A bound from hypervirial identities for a Coulomb-plus-cubic potential in three dimensions

(a) A particle in three dimensions has H = −∇² + V with V = r³/4 + 1/r (ħ²/2m = 1). E₀ is its lowest energy with angular momentum ℓ = 3. Bound E₀ from below using only the relations between the moments of an eigenstate.
(b) As in (a), with V = r³/2 + 1/r.
(c) As in (a), with V = 9r³ + 1/r.

Bounds are rounded outwards (lower ones down, upper ones up). Gaps and percentages come from the rounded numbers as printed.

(a) Writing ψ = r³Yf(r), with Y a spherical harmonic, makes f a radial function in 9 dimensions, with ∇²f = f″ + 8f′/r and weight r⁸.

In an eigenstate the commutator of H with rⁿ⁺¹ d/dr averages to zero. Eliminating f′² by the equation of motion leaves E⟨rⁿ⟩ = ⟨rⁿV + rⁿ⁺¹V′/(2n + 2)⟩ − (n(n − 7)(n + 7)/(4(n + 1)))⟨rⁿ⁻²⟩. A combination of these reads E⟨w⟩ = ⟨wU⟩, and if its weight w(r) is positive then E ≥ inf U.

Here
  n = 0: E = ⟨5r³/8 + 1/(2r)⟩
  n = 1: E⟨r⟩ = ⟨7r⁴/16 + 3/4 + 6/r⟩
The weight w = r + 1/3 gives wU = 7r⁴/16 + 5r³/24 + 3/4 + 37/(6r), and
  r(3r + 1)(U − 4) = 21r⁵/16 + 5r⁴/8 − 12r² − 7r/4 + 37/2 = (r − 3/2)²(21r³/16 + 73r²/16 + 275r/27 + 74/9) + 949r³/1728 + 13r²/192 ≥ 0
so E₀ ≥ 4.

Add
  n = 2: E⟨r²⟩ = ⟨3r⁵/8 + 5r/6 + 15/2⟩
The weight w = r² gives wU = 3r⁵/8 + 5r/6 + 15/2, and
  r²(U − 29/6) = 3r⁵/8 − 29r²/6 + 5r/6 + 15/2 = r(r − 5/3)²(3r²/8 + 5r/4 + 25/8) + (19/9)(r − 15/8)² + 5r/72 + 5/64 ≥ 0
so E₀ ≥ 29/6 > 4.833.

Upper bound. The mean energy of any trial state is at least E₀. The state f = e^(−a²r²/2) has ⟨rⁿ⁺²⟩/⟨rⁿ⟩ = (n + 9)/(2a²) and ⟨r⟩ = 128/(35√π·a), and kinetic energy 9a²/2. So ⟨H⟩ = 9a²/2 + 32/(7√π·a³) + 32a/(35√π), which has a minimum near a = 0.959, and a = 24/25 gives E₀ ≤ 2592/625 + 15625/(3024√π) + 768/(875√π) < 7.558.

So 4.833 ≤ E₀ ≤ 7.558, a gap of 43% of the height above the bottom of the well (6.30). Numerically (uncertified) E₀ ≈ 7.5415. On the same scale the lower bounds 4.000 and 4.833 miss it by 56% and 43%, and the upper by 0.26%.

(b) Here
  n = 1: E⟨r⟩ = ⟨7r⁴/8 + 3/4 + 6/r⟩
The weight w = r gives wU = 7r⁴/8 + 3/4 + 6/r, and
  r²(U − 17/3) = 7r⁵/8 − 17r²/3 + 3r/4 + 6 = r(r − 4/3)²(7r²/8 + 7r/3 + 14/3) + (71/27)(r − 3/2)² + 37r/108 + 1/12 ≥ 0
so E₀ ≥ 17/3 > 5.66.

Upper bound. The state f = e^(−a²r²/2) has ⟨rⁿ⁺²⟩/⟨rⁿ⟩ = (n + 9)/(2a²) and ⟨r⟩ = 128/(35√π·a), and kinetic energy 9a²/2. So ⟨H⟩ = 9a²/2 + 64/(7√π·a³) + 32a/(35√π), which has a minimum near a = 1.10, and a = 9/8 gives E₀ ≤ 729/128 + 32768/(5103√π) + 36/(35√π) < 9.90.

So 5.66 ≤ E₀ ≤ 9.90, a gap of 51% of the height above the bottom of the well (8.39). Numerically (uncertified) E₀ ≈ 9.867. On the same scale the lower bound misses it by 50%, and the upper by 0.39%.

(c) Here
  n = 1: E⟨r⟩ = ⟨63r⁴/4 + 3/4 + 6/r⟩
The weight w = r gives wU = 63r⁴/4 + 3/4 + 6/r, and
  r²(U − 18) = 63r⁵/4 − 18r² + 3r/4 + 6 = r(r − 3/4)²(63r²/4 + 189r/8 + 1701/64) + (549/64)(r − 5/6)² + 99r/1024 + 11/256 ≥ 0
so E₀ ≥ 18.

Upper bound. The state f = e^(−a²r²/2) has ⟨rⁿ⁺²⟩/⟨rⁿ⟩ = (n + 9)/(2a²) and ⟨r⟩ = 128/(35√π·a), and kinetic energy 9a²/2. So ⟨H⟩ = 9a²/2 + 1152/(7√π·a³) + 32a/(35√π), which has a minimum near a = 1.98, and a = 2 gives E₀ ≤ 18 + 144/(7√π) + 64/(35√π) = 18 + 112/(5√π) < 30.64.

So 18.00 ≤ E₀ ≤ 30.64, a gap of 46% of the height above the bottom of the well (27.5). Numerically (uncertified) E₀ ≈ 30.569. On the same scale the lower bound misses it by 46%, and the upper by 0.26%.